Hydrogen in a magic-angle cone with a harmonic potential: hypervirial bounds

In atomic units, H = −½∇² − 1/r + ½r² acts in the 3D continuum region r < 1.5, cos θ > 1/√3, with ψ = 0 at r = 1.5 and ψ = 0 on the cone. Use moments of the density to locate E, the second level with the angular factor 3cos²θ − 1, and its force on the wall at r = R = 1.5, meaning −∂E/∂R at fixed potential. Levels are counted within that sector.

Bounds, including intermediate ones, are rounded outwards (lower ones down, upper ones up). Gaps come from the printed numbers.

With r = 1.5x and e = 4.5E, u = r × (radial function) obeys −u″ + Qu = eu, where Q = 6/x² − 3/x + (81/16)x². Let ∫u² dx = 1 and w = u′(1)². For g(0) = 0, the commutator with g∂ + ∂g gives ⟨Dg⟩ = g(1)w, where Dg = ½g‴ + 2(e − Q)g′ − Q′g. So
  g = x: w = 2e + 3⟨1/x⟩ − (81/4)⟨x²⟩
  g = x²: w = 4e⟨x⟩ − 12⟨1/x⟩ + 9 − (243/8)⟨x³⟩
  g = x³: w = 6e⟨x²⟩ − 21 + 15⟨x⟩ − (81/2)⟨x⁴⟩
  g = x⁴: w = 8e⟨x³⟩ − 24⟨x⟩ + 21⟨x²⟩ − (405/8)⟨x⁵⟩
  g = x⁵: w = 10e⟨x⁴⟩ − 18⟨x²⟩ + 27⟨x³⟩ − (243/4)⟨x⁶⟩
  g = x⁶: w = 12e⟨x⁵⟩ + 33⟨x⁴⟩ − (567/8)⟨x⁷⟩
  g = x⁷: w = 14e⟨x⁶⟩ + 33⟨x⁴⟩ + 39⟨x⁵⟩ − 81⟨x⁸⟩
  g = x⁸: w = 16e⟨x⁷⟩ + 84⟨x⁵⟩ + 45⟨x⁶⟩ − (729/8)⟨x⁹⟩
If Dg > 0 inside and g(1) ≤ 0, the two sides have opposite signs, so no level has that e. Dg is linear in e, so checking two energies excludes all between. The windows below are placed knowing the levels, from local-energy bounds.

g = 2x − 33x² + 246x³ − 968x⁴ + 2054x⁵ − 2352x⁶ + 1368x⁷ − 317x⁸ has g(1) = 0 and
  x·Dg = e(4x − 132x² + 1476x³ − 7744x⁴ + 20540x⁵ − 28224x⁶ + 19152x⁷ − 5072x⁸) + 402 − 5463x + 26922x² − (114681/2)x³ + (451683/8)x⁴ − 42435x⁵ + 75729x⁶ − (278091/2)x⁷ + 166698x⁸ − 110808x⁹ + (231093/8)x¹⁰.
At e = 42 that is 402 − 5295x + 21378x² + (9303/2)x³ − (2150301/8)x⁴ + 820245x⁵ − 1109679x⁶ + (1330677/2)x⁷ − 46326x⁸ − 110808x⁹ + (231093/8)x¹⁰, which stays above 1.9 on 0 < x < 1, coming closest near x = 0.75.
At e = 52 that is 402 − 5255x + 20058x² + (38823/2)x³ − (2769821/8)x⁴ + 1025645x⁵ − 1391919x⁶ + (1713717/2)x⁷ − 97046x⁸ − 110808x⁹ + (231093/8)x¹⁰, which stays above 2.1 on 0 < x < 1, coming closest near x = 0.82.
This excludes 42 ≤ e ≤ 52.

g = 5x − 75x² + 485x³ − 1578x⁴ + 2318x⁵ − 4807x⁷ + 6643x⁸ − 3828x⁹ + 837x¹⁰ has g(1) = 0 and
  x·Dg = e(10x − 300x² + 2910x³ − 12624x⁴ + 23180x⁵ − 67298x⁷ + 106288x⁸ − 68904x⁹ + 16740x¹⁰) + 915 − 10860x + 45147x² − (299853/4)x³ + (518913/8)x⁴ − (356547/2)x⁵ + (1801701/4)x⁶ − (878103/2)x⁷ + 15696x⁸ + 437076x⁹ − (4842747/8)x¹⁰ + 387585x¹¹ − (745767/8)x¹².
At e = 57 that is 915 − 10290x + 28047x² + (363627/4)x³ − (5237631/8)x⁴ + (2285973/2)x⁵ + (1801701/4)x⁶ − (8550075/2)x⁷ + 6074112x⁸ − 3490452x⁹ + (2790693/8)x¹⁰ + 387585x¹¹ − (745767/8)x¹², which stays above 0.42 on 0 < x < 1, coming closest near x = 0.51.
At e = 64 that is 915 − 10220x + 25947x² + (445107/4)x³ − (5944575/8)x⁴ + (2610493/2)x⁵ + (1801701/4)x⁶ − (9492247/2)x⁷ + 6818128x⁸ − 3972780x⁹ + (3728133/8)x¹⁰ + 387585x¹¹ − (745767/8)x¹², which stays above 0.63 on 0 < x < 1, coming closest near x = 0.77.
This excludes 57 ≤ e ≤ 64.

Local-energy bounds show that the second level is the only one between e = 64 and 113, with the next Δ ≈ 68.2 higher. For each degree of g, linear programs extend chains of excluded windows inwards from those two values until the steps become small, each aimed part of the way to the known level and checked exactly. On what is left, any g with g(1) = 1 puts w between the extremes of Dg.
degree | new windows | e ≥ | e ≤ | gap/Δ | w ≥ | w ≤ | seconds
4 | 0 | 64 | 113 | 0.72 | – | – | 0.05
6 | 0 | 64 | 113 | 0.72 | – | – | 0.07
8 | 0 | 64 | 113 | 0.72 | – | – | 0.09
10 | 5 | 71 | 113 | 0.62 | – | – | 0.2
12 | 13 | 76.9 | 82.5 | 0.082 | 152 | 164 | 0.5
14 | 11 | 78.16 | 78.80 | 0.0094 | 154.9 | 156.2 | 0.7
16 | 13 | 78.444 | 78.505 | 8.9e-4 | 155.48 | 155.61 | 0.8
The best of these give 17.432 ≤ E ≤ 17.446, and the force w/(2R³) = w/6.75 lies between 23.034 and 23.054.

The eigenfunction has e ≈ 78.5, ⟨1/x⟩ ≈ 2.062, ⟨x⟩ ≈ 0.5719 and ⟨x²⟩ ≈ 0.3746 (uncertified), so the first relation reads w ≈ 157.0 + 6.2 − 7.6 ≈ 156.